Is there a gap in a four-state chain with the moves 00 ↔ 02 and 13 ↔ 21?

Each site of an infinite chain has the states |0⟩, |1⟩, |2⟩, |3⟩, and H = Σhᵢ, where hᵢ acts on 2 consecutive sites as P₁ + P₂ + P₃, with orthogonal projectors on
P₁: |00⟩ − 3|02⟩
P₂: 3|13⟩ − 2|21⟩
P₃: |20⟩
Bound Δ, the infimum of the positive spectrum over all finite defects and domain walls between zero-energy states.

All bounds are rounded outwards (lower ones down, upper ones up). The percentage width comes from the printed bounds.

The moves conserve the count N(1). Up to period 3, the repeating patterns on which no term acts are 1, 2, 3, 01, 03, 23, 011, 031, 033, 123, 223 and 233.

Upper bounds. H maps a finite defect in such patterns only to other shapes and positions of it, and any positive level among these is at least Δ (z is the Bloch phase per step, tried at ±1). A search of hundreds of defects for low levels gave these examples:
- …222 1 333… only hops, in steps of 1. On it 13H = 13 − 6z − 6z⁻¹. At z = 1 this is 1/13.
- …111 000 333…, …111 020 333…, …111 002 333… and …111 022 333… form a closed class, which stays in place. On it 10H = [[2,−3,−3,0], [−3,19,0,0], [−3,0,10,−3], [0,0,−3,9]]. Here the lowest level is at most 0.04549, a root of 1000x⁴ − 4000x³ + 5000x² − 2000x + 81.
- …111 000 111… belongs to a closed class of 7 shapes, which stays in place. Here the lowest level is at most 0.0428624.

On 3 sites, h₁+h₂ splits the strings on which it acts into connected classes:
000 002 020 022: [[2,−3,−3,0], [−3,10,0,−3], [−3,0,19,0], [0,−3,0,9]]/10, characteristic polynomial 1000x⁴ − 4000x³ + 5000x² − 2000x + 81, eigenvalues 0.0455, 0.702, 1.30, 1.95
001 013 021: [[13,0,−39], [0,90,−60], [−39,−60,157]]/130, characteristic polynomial x(65x² − 130x + 47), eigenvalues 0, (65 − 3√130)/65, (65 + 3√130)/65
003 023 (and 7 more with this spectrum): [[1,−3], [−3,9]]/10, eigenvalues 0, 1
120 (and 4 more with this spectrum): 1
133 213 221: [[9,−6,0], [−6,13,−6], [0,−6,4]]/13, eigenvalues 0, 7/13, 19/13
200 202: [[11,−3], [−3,19]]/10, eigenvalues 1, 2

Lower bounds. Let εₘ be the least nonzero level of m consecutive terms with open ends. Terms more than 1 apart commute, so their products are ≥ 0, and ‖h‖ ≤ 1. Squaring the block and adding its translates, as Knabe did, then gives Δ ≥ (mεₘ − 1)/(m − 1), which no length below makes positive. More flexibly, a semidefinite program makes Σᵢⱼhᵢhⱼ/(m − |i − j|) − γΣhᵢ/m + Y⊗1 − 1⊗Y ≥ 0 on the block, where Y acts on the excited states of m − 1 terms, within each class of strings that they connect. Over all translates Y cancels and only distant products are missing, so H² ≥ γH and Δ ≥ γ.
m | largest matrix | εₘ ≥ | in the class of | unknowns in Y | γ | seconds
2 | 4 | 0.0454 | 000 | 3 | fails (≈ −0.11) | 0.03
3 | 8 | 0.0428 | 0001 | 32 | 0.04244 | 0.2
4 | 16 | 0.0428 | 00010 | 226 | 0.0428623 | 1
5 | 32 | 0.0428 | 000100 | – | not run | 0.3

What mattered at m = 4. Each version of that inequality is limited by a worst block state (uncertified), whose products at distance 0, 1, … add up to about the best γ, in units of its energy. With Y = 0 it has 30, 50, 20, <1% of its energy on successive terms (averaged over degenerate states), whereas Y forces equal shares.
version | % of its energy in the leading parts of h | products by distance | γ
Y = 0 | P₁: 51, P₃: 49, the rest: <1 | 1.000, −1.276, 0.0001, ≈0 | none
no products beyond distance 1 | P₁: 51, P₃: 49, the rest: <1 | 1.0000, −0.9574 | 0.04256
full | P₁: 51, P₃: 49, the rest: <1 | 1.0000, −0.9572, 0.0001, ≈0 | 0.0428623

So 0.0428623 ≤ Δ ≤ 0.0428624, a width of under 0.001% of the upper bound.